Four-photon Rabi model with a Kerr term: can a converged truncation be trusted?

A doublet (σz = ±1, σ₊ = σ₋† = |↑⟩⟨↓|) couples to an untruncated oscillator a. In units of a's quantum,
H = a†a + 1.5σz + 0.025a†²a² + 0.01(a⁴ + a†⁴)(σ₊ + σ₋).
Among the states that H connects to |0,↓⟩ (no quanta), the lowest level seems to settle when a few are kept. Is that plateau the sector's ground energy?

Bounds are rounded outwards (lower ones down, upper ones up). Gaps and percentages come from the printed numbers, and the percentage for the plateau is rounded up.

a⁴σ₊ annihilates |0,↓⟩, and a†⁴σ₊ and a†⁴σ₋ alternately generate |0,↓⟩, |4,↑⟩, |8,↓⟩, |12,↑⟩, |16,↓⟩, …. In this chain d(n) = ⟨n|H|n⟩ and β(n) = ⟨n−1|H|n⟩², counting sites from 0.
|8j,↓⟩: d(2j) = 8j − 1.5 + 0.025(8j)(8j−1) = 1.6j² + 7.8j − 1.5, β(2j) = 0.0001(8j)(8j−1)(8j−2)(8j−3).
|8j+4,↑⟩: d(2j+1) = (8j+4) + 1.5 + 0.025(8j+4)(8j+3) = 1.6j² + 9.4j + 5.8, β(2j+1) = 0.0001(8j+4)(8j+3)(8j+2)(8j+1).
Thus d = −1.5, 5.8, 7.9, 16.8, 20.5, 31, 36.3, 48.4, … and β = 0, 0.0024, 0.168, 1.188, 4.368, 11.628, 25.5024, 49.14, ….

Cut after sites 1, 2, 3, 4, 6 and 8, the chain gives the upper bounds −1.50032875, −1.50032955, −1.50032956, −1.50032956, −1.50032956 and −1.50032956.

Further along, a flat wave of alternating sign has about this energy:
n | (d(n) + d(n+1))/2 | β(n+1) | β(n+2) | mean d minus both √β
2 | 12.35 | 1.188 | 4.368 | 9.17
4 | 25.75 | 11.628 | 25.5024 | 17.3
10 | 85.15 | 325.8024 | 466.992 | 45.5
20 | 248.15 | 4630.8024 | 5596.536 | 105
40 | 814.15 | 69722.4024 | 76845.384 | 273
100 | 4432.15 | 2624562.0024 | 2730458.808 | 1160
200 | 16862.15 | 41474244.0024 | 42307349.448 | 3918
400 | 65722.15 | 659464968.0024 | 666074026.728 | 14234

For any weight q > 0, a link can lower the energy by at most qψ(n)² + (β/q)ψ(n−1)², by a completed square. So H ≥ diag R, with R(n) = d(n) − q(n) − β(n+1)/q(n+1) and q(0) = 0. The weights q(2j) = 0.02(8j)(8j−1) and q(2j+1) = 0.02(8j+4)(8j+3) give
R(2j) = 1.6j² + 7.8j − 1.5 − 0.02(8j)(8j−1) − 0.005(8j+2)(8j+1) = 7.84j − 1.51,
R(2j+1) = 1.6j² + 9.4j + 5.8 − 0.02(8j+4)(8j+3) − 0.005(8j+6)(8j+5) = 7.84j + 5.41.
So the lowest energy is E ≥ R(0) = −1.51.

Now keep up to 4 sites exact. Beyond site 3, R(n) ≥ R(4) = 14.17 ≥ x = −1.50034, so there the pivots of H − x, eliminated inwards by p(n) = d(n) − x − β(n+1)/p(n+1), are at least q(n). From q(4) = 4.8, rounding down:
p(3): 18.30034 − 4.368/4.8 → 17.39034
p(2): 9.40034 − 1.188/17.39034 → 9.33202
p(1): 7.30034 − 0.168/9.33202 → 7.28233
p(0): 0.00034 − 0.0024/7.28233 → 0.00001
All are positive, so E ≥ −1.50034. Each row below is a separate certificate, whose pivots keep more digits than the worked ones. With S = d(0) − E ≈ 3.30e-4:
last site kept | lower (pivots) | upper (chain cut there) | gap/S | time
1 | −1.5003357 | −1.5003287 | 0.021 | 6 ms
2 | −1.500329600 | −1.500329559 | 1.2e-4 | 5 ms
3 | −1.5003295650 | −1.5003295646 | 1.2e-6 | 4 ms

So the plateau is the lowest level, to within 0.002% of S. The last trial state peaks on site 0, |0,↓⟩, with ⟨a†a⟩ ≈ 1.82e-4 and ⟨σz⟩ ≈ −1.000 (uncertified). The first bound is short by 2930% of S.